Ten impenetrable particles of unequal masses

Point particles of masses 3, 3, 3, 2, 2, 2, 3, 2, 4 and 4 keep that order in a hard box of length 1. H = −Σ(1/mᵢ)∂ᵢ², and ψ vanishes at every contact, so this is a billiard in a 10-simplex. Bound its ground energy E, in units of π².

Bounds are rounded outwards (lower ones down, upper ones up). Percentages come from the printed bounds.

Equal masses m are free fermions with E = 385/m, and adding mass lowers E, so 385/4 ≤ E ≤ 385/2.

Let s₀, …, s₁₀ be the gaps. Their product φ is positive, and its local energy Hφ/φ, whose minimum is a lower bound (Barta), is 2/(3s₀s₁) + 2/(3s₁s₂) + 2/(3s₂s₃) + 1/(s₃s₄) + 1/(s₄s₅) + 1/(s₅s₆) + 2/(3s₆s₇) + 1/(s₇s₈) + 1/(2s₈s₉) + 1/(2s₉s₁₀). Apply AM–GM with the weights (8, 6, 6, 7, 7, 7, 5, 8, 4, 7)/65. The resulting monomial is least at s = (8, 14, 12, 13, 14, 14, 12, 13, 12, 11, 7)/130, so π²E ≥ 8×65³/(7⁷·8⁸·11¹¹·12³⁶·13²⁶·14⁶³·15⁵·16¹²·18¹²·24⁸·28⁷)^(1/65), or E ≥ 88.05.

Dropping the kinetic energy of every (k + 1)-th particle turns it into a wall that may stand anywhere. A block between walls costs e/length², and by Hölder the blocks together cost at least (Σ∛e)³. Unequal blocks are triangles and tetrahedra, certified by finite elements. Their e and all cube roots are rounded down.

k | frozen particles | blocks' masses and e | cost
1 | 1, 3, 5, 7, 9 | (3) 1/3; (2) 1/2; (2) 1/2; (2) 1/2; (4) 1/4 | (0.693 + 0.793 + 0.793 + 0.793 + 0.629)³ ≥ 50.69
1 | 2, 4, 6, 8, 10 | (3) 1/3; (3) 1/3; (2) 1/2; (3) 1/3; (4) 1/4 | (0.693 + 0.693 + 0.793 + 0.693 + 0.629)³ ≥ 42.91
2 | 1, 4, 7, 10 | (3, 3) 5/3; (2, 2) 5/2; (2, 4) 1.821 | (1.185 + 1.357 + 1.221)³ ≥ 53.28
2 | 2, 5, 8 | (3) 1/3; (3, 2) 2.062; (2, 3) 2.062; (4, 4) 5/4 | (0.693 + 1.272 + 1.272 + 1.077)³ ≥ 80.28
2 | 3, 6, 9 | (3, 3) 5/3; (2, 2) 5/2; (3, 2) 2.062; (4) 1/4 | (1.185 + 1.357 + 1.272 + 0.629)³ ≥ 87.70
3 | 1, 5, 9 | (3, 3, 2) 5.427; (2, 3, 2) 6.265; (4) 1/4 | (1.757 + 1.843 + 0.629)³ ≥ 75.63
3 | 2, 6, 10 | (3) 1/3; (3, 2, 2) 6.125; (3, 2, 4) 4.873 | (0.693 + 1.829 + 1.695)³ ≥ 74.99
3 | 3, 7 | (3, 3) 5/3; (2, 2, 2) 7; (2, 4, 4) 4.581 | (1.185 + 1.912 + 1.660)³ ≥ 107.6
3 | 4, 8 | (3, 3, 3) 14/3; (2, 2, 3) 6.125; (4, 4) 5/4 | (1.671 + 1.829 + 1.077)³ ≥ 95.88

Each particle moves in k of its k + 1 rows, so E ≥ 50.69 + 42.91 ≥ 93.60, E ≥ (53.28 + 80.28 + 87.70)/2 ≥ 110.6 and E ≥ (75.63 + 74.99 + 107.6 + 95.88)/3 ≥ 118.0. From above, try Πsᵃ, with a power a for each gap.

gap | adjacent Σ1/m | a | Σ(1/m)/(2a − 1) | mean s
s₀ | 1/3 | 5/4 | 2/9 | 3.5/43 = 0.081
s₁ | 1/3 + 1/3 = 2/3 | 3/2 | 1/3 | 4/43 = 0.093
s₂ | 1/3 + 1/3 = 2/3 | 3/2 | 1/3 | 4/43 = 0.093
s₃ | 1/3 + 1/2 = 5/6 | 3/2 | 5/12 | 4/43 = 0.093
s₄ | 1/2 + 1/2 = 1 | 7/4 | 2/5 | 4.5/43 = 0.105
s₅ | 1/2 + 1/2 = 1 | 7/4 | 2/5 | 4.5/43 = 0.105
s₆ | 1/2 + 1/3 = 5/6 | 3/2 | 5/12 | 4/43 = 0.093
s₇ | 1/3 + 1/2 = 5/6 | 3/2 | 5/12 | 4/43 = 0.093
s₈ | 1/2 + 1/4 = 3/4 | 3/2 | 3/8 | 4/43 = 0.093
s₉ | 1/4 + 1/4 = 1/2 | 5/4 | 1/3 | 3.5/43 = 0.081
s₁₀ | 1/4 | 1 | 1/4 | 3/43 = 0.070

With Σ(2a + 1) = 43 and the fourth column's sum, Dirichlet's integral gives π²E ≤ 42×41×(1403/360)/4. A polynomial factor improves on it:

degree | terms | E ≤ | excess over 118.0 | time
0 | 1 | 170.0 | 44% | 8 ms
1 | 11 | 168.6 | 43% | 8 ms
2 | 66 | 156.7 | 33% | 20 ms
3 | 286 | 153.3 | 30% | 0.2 s

So 118.0 ≤ E ≤ 153.3, where the lower bound is that of k = 3. The last trial state has the mean gaps (0.072, 0.090, 0.091, 0.098, 0.105, 0.106, 0.098, 0.098, 0.094, 0.082, 0.066).